A Delsarte–Yudin test of the tensor product of simplices with 6 and 7 vertices as a ground state of 1/(r² + 2) on S²⁹

N = 42 classical particles lie on the unit sphere in ℝ³⁰, and r is the chord between two. The energy E sums 1/(r² + 2) over all 861 pairs, and E₀ is its minimum. The candidate is the tensor products of unit vectors to the vertices of regular simplices of 6 and 7 points.

Bounds are rounded outwards (lower ones down, upper ones up). Unlike other decimals, differences from a bound (also as percentages) use its printed value, and shares of the slack are rounded so that they add up.

Inner products multiply. Changing a factor contributes −1/5 and −1/6 respectively, in 5 and 6 ways.

With t = x·y = 1 − r²/2, a pair has f(t) = 1/(4 − 2t). The zonal polynomials of S²⁹ are P₁ = t, P₂ = (30t² − 1)/29, P₃ = (32t³ − 3t)/29, P₄ = (1088t⁴ − 192t² + 3)/899, P₅ = (1224t⁵ − 340t³ + 15t)/899, … Decimals are calculated from unrounded values, and then rounded.
t | partners n | f | P₂ | P₃ | P₄ | P₅
−1/5 | 5 | 5/22 | 1/145 | 43/3625 | −1837/561875 | −2099/2809375
−1/6 | 6 | 3/13 | −1/174 | 19/1566 | −121/72819 | −13/10788
1/30 | 30 | 15/59 | −1/30 | −23/6750 | 157/50625 | 61/112500
So E/N = ½ Σ n f = 171239/33748. The candidate's structure factors S_k = 1 + Σ n P_k are S₁ = 0, S₂ = 0, S₃ = 448/435, S₄ = 359618/337125, S₅ = 338912/337125, so it's a 2-design. Any configuration's S_k are sums of squares, and for h = Σ c_k P_k,
2E/N = 42c₀ − h(1) + Σ n (f − h) + Σ_(k≥1) c_k S_k.
A bound needs h ≤ f and c₁, c₂, … ≥ 0.

Interpolating f at its own −1/5, −1/5, −1/6, −1/6, 1/30, 1/30 gives Newton coefficients 5/22, 25/242, 75/1573, 450/20449, 13500/1206491, 0.005689563, and h = 0.2521308 + 0.1280051 P₁ + 0.06300574 P₂ + 0.02972244 P₃ + 0.01253656 P₄ + 0.004178854 P₅. It proves E₀/N ≥ 5.04995, and misses the candidate by (c₃S₃ + c₄S₄ + c₅S₅)/2 ≈ 0.0241.

In an ideal 2-design, the 41 partners would have Σt = −1, Σt² = 2/5. Radau quadrature puts them at −1 and the root of 200t + 3, that is at −1, −0.015, with weights 0.39, 40.61. Let h touch f nearby. The divided differences of f at −1, 0, 0 are
order 0: 1/6, 1/4, 1/4
order 1: 1/12, 1/8
order 2: 1/24
Newton's products expand as
t + 1 = 1 + P₁
(t + 1)t = 1/30 + P₁ + (29/30) P₂
So h = 181/720 + (1/8) P₁ + (29/720) P₂. The slack f − h = (1/24)(t + 1)t²/(2 − t) is nonnegative on [−1, 1). Hence E₀/N ≥ (42c₀ − h(1))/2 = (42 × 181/720 − 5/12)/2, and
5.07083 ≤ E₀/N ≤ 5.07405.

These bounds differ by 0.00322, which is 3.4% of the 0.0947 saved over random positions. Of the slack, 47.1% comes from t = −1/5, 41.5% from t = −1/6 and 11.4% from t = 1/30. The candidate is not a ground state: numerical descent reaches a verified E/N ≤ 5.07296, which is below the candidate's E/N by 0.00109, or 34% of the gap. So 5.07083 ≤ E₀/N ≤ 5.07296.

Lower degrees give 5.063 (degree 1, contacts at −0.024).